A particle in an octomino

A B · · C
D E F G H

A to H are unit squares. Bound the lowest eigenvalue λ of the continuum −∇² in the lettered region, with ψ = 0 on its walls. How is the kinetic energy shared between the directions?

Bounds, including the ranges in percent, are rounded outwards (lower ones down, upper ones up). Gaps and those ranges come from the printed bounds.

Enlarging the region lowers λ, so the enclosing 5×2 box gives λ ≥ π²(1/25 + 1/4) ≥ 2.862. Rounding it into a disc of the same area 8 also lowers it (Faber–Krahn), so λ ≥ 2.4048²π/8 ≥ 2.271. Along a wall-to-wall chord of length ℓ, the kinetic energy is at least π²/ℓ² per unit probability. Summed over the axis-parallel chords through a point, 1/ℓ² is 1/25 + 1/4 = 29/100 in D, E and H; 1/4 + 1/4 = 1/2 in A and B; 1/25 + 1 = 26/25 in F and G; 1/4 + 1 = 5/4 in C. So λ ≥ 29π²/100 ≥ 2.862.

The inscribed 2×2 rectangle ABDE gives λ ≤ π²/2 ≤ 4.935. A better trial state mixes the normalized ground states of two rectangles, each extended by zero: u₁ on ABDE (2×2, level 4.935) and u₂ on DEFGH (5×1, level 10.27). Where they overlap, (∫uᵢuⱼ, ∫∇uᵢ·∇uⱼ) is (0.273, 0.784) for u₁u₂. These are rounded to the safe side, and ψ = 10u₁ + u₂ has ∫ψ² ≥ 106.46 and ∫|∇ψ|² ≤ 519.45, so λ ≤ 4.880.

Hersch's method gives each shared edge its own number p, and adds p∫ψ² over that edge to the energy on one side and −p∫ψ² on the other, which changes nothing in total. Each square then separates into intervals with these Robin coefficients at their ends (∞ at walls), and λ is at least the lowest square's level. The table gives each interval's two coefficients and its ground state, with rounded constants and coordinates measured within the square, and adds up the exact levels, each rounded down.

square | x ends: ground state | y ends: ground state | level ≥
A | (∞, −0.19): sin(1.44x) | (0.02, ∞): sin(1.58(1−y)) | 2.07 + 2.50 = 4.57
B | (0.19, ∞): sin(1.68(1−x)) | (−0.34, ∞): sin(1.32(1−y)) | 2.83 + 1.73 = 4.56
C | (∞, ∞): sin(πx) | (−2.34, ∞): sinh(2.29(1−y)) | 9.86 − 5.26 = 4.60
D | (∞, −0.15): sin(1.47x) | (∞, −0.02): sin(1.56y) | 2.15 + 2.42 = 4.57
E | (0.15, 2.3): sin(1.21(1−x) + 0.48) | (∞, 0.34): sin(1.76y) | 1.46 + 3.10 = 4.56
F | (−2.3, 2.29): cosh(2.30(1−x) + 3.1) | (∞, ∞): sin(πy) | −5.30 + 9.86 = 4.56
G | (−2.29, 1.3): cosh(2.30(1−x) + 0.64) | (∞, ∞): sin(πy) | −5.31 + 9.86 = 4.55
H | (−1.3, ∞): sinh(0.978(1−x)) | (∞, 2.34): sin(2.35y) | −0.96 + 5.53 = 4.57

Hence λ ≥ 4.55, set by G. Subdividing tightens this. Each row below uses the optimal p on its grid for the lower bound, and Rayleigh–Ritz with piecewise biquadratic functions for the upper one. Graded parts grow as 1:3:5:… from both ends.

parts per side | numbers p | functions | lower | upper | gap/upper | time
1 | 8 | 17 | 4.57 | 4.77 | 4.2% | 6 ms
2 equal | 48 | 97 | 4.623 | 4.714 | 1.9% | 20 ms
4 equal | 224 | 449 | 4.662 | 4.705 | 0.91% | 30 ms
8 equal | 960 | 1921 | 4.682 | 4.702 | 0.43% | 0.1 s
8 graded | 960 | 1921 | 4.6905 | 4.6995 | 0.19% | 0.1 s
16 graded | 3968 | 7937 | 4.6965 | 4.6992 | 0.057% | 0.5 s

The certificate's 4.55 closes 92% of the gap between the chords' 2.862 and the upper bound 4.6992.

Let T be the ground state's kinetic energy along the x axis. Multiplying that term by t is the same as dividing lengths along the axis by √t, and the new level is at most 4.6992 + (t − 1)T.

t | lower | upper | hence
0.25 | 3.0559 | 3.0567 | T ≤ 2.20
0.64 | 3.9276 | 3.9302 | T ≤ 2.15
0.81 | 4.2942 | 4.2976 | T ≤ 2.14
1.21 | 5.1264 | 5.1321 | T ≥ 2.03
1.44 | 5.5852 | 5.5923 | T ≥ 2.01
4 | 9.437 | 9.459 | T ≥ 1.57

With 4.6965 ≤ λ ≤ 4.6992, T is 43% to 46% of λ along x (the best trial state has 44.5%).